Quantum Max Cut on a graph with 7 vertices and 12 edges

On 7 qubits, hᵢⱼ = (1 − SWAPᵢⱼ)/2 projects on a singlet. Bound the top eigenvalue λ of Σ hᵢⱼ over the 12 edges 1–2, 1–5, 2–3, 2–5, 2–6, 3–4, 3–6, 3–7, 4–5, 5–6, 5–7, 6–7.

Bounds are rounded outwards (lower ones down, upper ones up). Percentages come from the printed bounds, and the share of λ that the matching achieves is rounded down.

Any state's score bounds λ from below. A maximum cut, {1,2,4,6,7} | {3,5}, misses 1–2, 2–6, 6–7, and scores 9/2 as a product state. Singlets on the matching 2–6, 3–7, 4–5 leave 1/4 on the other edges, and score 3 + 9/4 = 5.25.

From above, a star of d edges has Σh ≤ (d+1)/2, so the positive parts of 2⟨h⟩ − 1 form a fractional matching. Its dual, yᵢ + yⱼ ≥ 1 with y = 1/2 on every vertex, gives λ ≤ (12 + 3.5)/2 = 7.75.

Squares of Hermitian operators are nonnegative, and expand by h² = h and {hᵢⱼ, hᵢₖ} = (hᵢⱼ + hᵢₖ − hⱼₖ)/2.
  (6 − 3h₁₂ − h₂₃ − 2h₂₅ − 4h₂₆)² = 36 − 16.5h₁₂ − 6.5h₂₃ − 12h₂₅ − 20h₂₆ − 1.5h₁₃ − 3h₁₅ − 6h₁₆ − h₃₅ − 2h₃₆ − 4h₅₆, weight 10
  (4 − 2(h₂₃ + h₃₄ + h₃₇) − h₃₆)² = 16 − 7(h₂₃ + h₃₄ + h₃₇) − 4h₃₆ − 2(h₂₄ + h₂₇ + h₄₇) − (h₂₆ + h₄₆ + h₆₇), weight 16
  (9 − 3(h₂₃ + h₃₆) − 4h₃₄ − 5h₃₇)² = 81 − 27(h₂₃ + h₃₆) − 34h₃₄ − 40h₃₇ − 6(h₂₄ + h₄₆) − 4.5h₂₆ − 7.5(h₂₇ + h₆₇) − 10h₄₇, weight 2
  (3 − 2(h₃₄ + h₄₅))² = 9 − 6(h₃₄ + h₄₅) − 2h₃₅, weight 18
  (8 − 3(h₁₅ + h₅₇) − h₂₅ − 4h₄₅ − 2h₅₆)² = 64 − 24(h₁₅ + h₅₇) − 9h₂₅ − 30h₄₅ − 17h₅₆ − 1.5(h₁₂ + h₂₇) − 6(h₁₄ + h₄₇) − 3(h₁₆ + h₆₇) − 4.5h₁₇ − 2h₂₄ − h₂₆ − 4h₄₆, weight 6
  (3 − 2(h₁₂ + h₁₅ + h₂₅))² = 9 − 6(h₁₂ + h₁₅ + h₂₅), weight 19
  (3 − 2(h₂₃ + h₂₆ + h₃₆))² = 9 − 6(h₂₃ + h₂₆ + h₃₆), weight 9
  (3 − 2(h₃₆ + h₃₇ + h₆₇))² = 9 − 6(h₃₆ + h₃₇ + h₆₇), weight 16
  (3 − 2(h₅₆ + h₅₇ + h₆₇))² = 9 − 6(h₅₆ + h₅₇ + h₆₇), weight 24
The weighted sum is ≥ 0, with constant 10×36 + 16×16 + 2×81 + 18×9 + 6×64 + 19×9 + 9×9 + 16×9 + 24×9 = 1936. Dropping non-edges, each coefficient of −h should reach 288:
  1–2: 10×16.5 + 6×1.5 + 19×6 = 288
  1–5: 10×3 + 6×24 + 19×6 = 288
  2–3: 10×6.5 + 16×7 + 2×27 + 9×6 = 285, short by 3
  2–5: 10×12 + 6×9 + 19×6 = 288
  2–6: 10×20 + 16×1 + 2×4.5 + 6×1 + 9×6 = 285, short by 3
  3–4: 16×7 + 2×34 + 18×6 = 288
  3–6: 10×2 + 16×4 + 2×27 + 9×6 + 16×6 = 288
  3–7: 16×7 + 2×40 + 16×6 = 288
  4–5: 18×6 + 6×30 = 288
  5–6: 10×4 + 6×17 + 24×6 = 286, short by 2
  5–7: 6×24 + 24×6 = 288
  6–7: 16×1 + 2×7.5 + 6×3 + 16×6 + 24×6 = 289
Since h ≤ 1, λ ≤ (1936 + 8)/288 = 6.75.

Diagonalization certifies 6.25943 ≤ λ ≤ 6.25944. Measured from the lower end, the stars are 24% off and these squares 7.8%. At level k of a hierarchy, a semidefinite program finds the best sum of squares of degree-k polynomials in Paulis or swaps:
  Pauli level 1 (21 moments): λ ≤ 8.4783, 35% off
  swap level 1 (126 moments): λ ≤ 6.3180, 0.94% off
  Pauli level 2 (126 moments): λ ≤ 6.2793, 0.32% off
  swap level 2 (231 moments, 1 s): λ ≤ 6.25944, <0.001% off

Uncertified ⟨h⟩ at swap level 1 (in brackets, the top eigenstate): 0.69 (0.62) on 1–2, 0.45 (0.48) on 1–5, 0.46 (0.41) on 2–3, 0.29 (0.30) on 2–5, 0.68 (0.72) on 2–6, 0.71 (0.70) on 3–4, 0.26 (0.26) on 3–6, 0.65 (0.72) on 3–7, 0.71 (0.68) on 4–5, 0.39 (0.40) on 5–6, 0.54 (0.59) on 5–7, 0.50 (0.37) on 6–7. The relaxation puts 7.638 on the 21 pairs within {1…7}, where a total spin ≥ 1/2 allows (7 − 1)(7 + 3)/8 = 7.5. That constraint alone gives 6.2974, closing 35% of the gap.

Total spin 7/2 scores 0. For each lower total spin S, the top eigenvalue, and its bound from swap level 1 with ⟨hS²⟩ = S(S+1)⟨h⟩ imposed:
  S = 5/2, irrep [6,1], dimension 7 − 1 = 6: 3.281; bound 3.282
  S = 3/2, irrep [5,2], dimension 21 − 7 = 14: 5.517; bound 5.518
  S = 1/2, irrep [4,3], dimension 35 − 21 = 14: 6.259; bound 6.284
Only S = 1/2 has a bound reaching λ.

By the printed squares alone, the matching achieves 5.25/6.75 ≥ 77.7% of λ.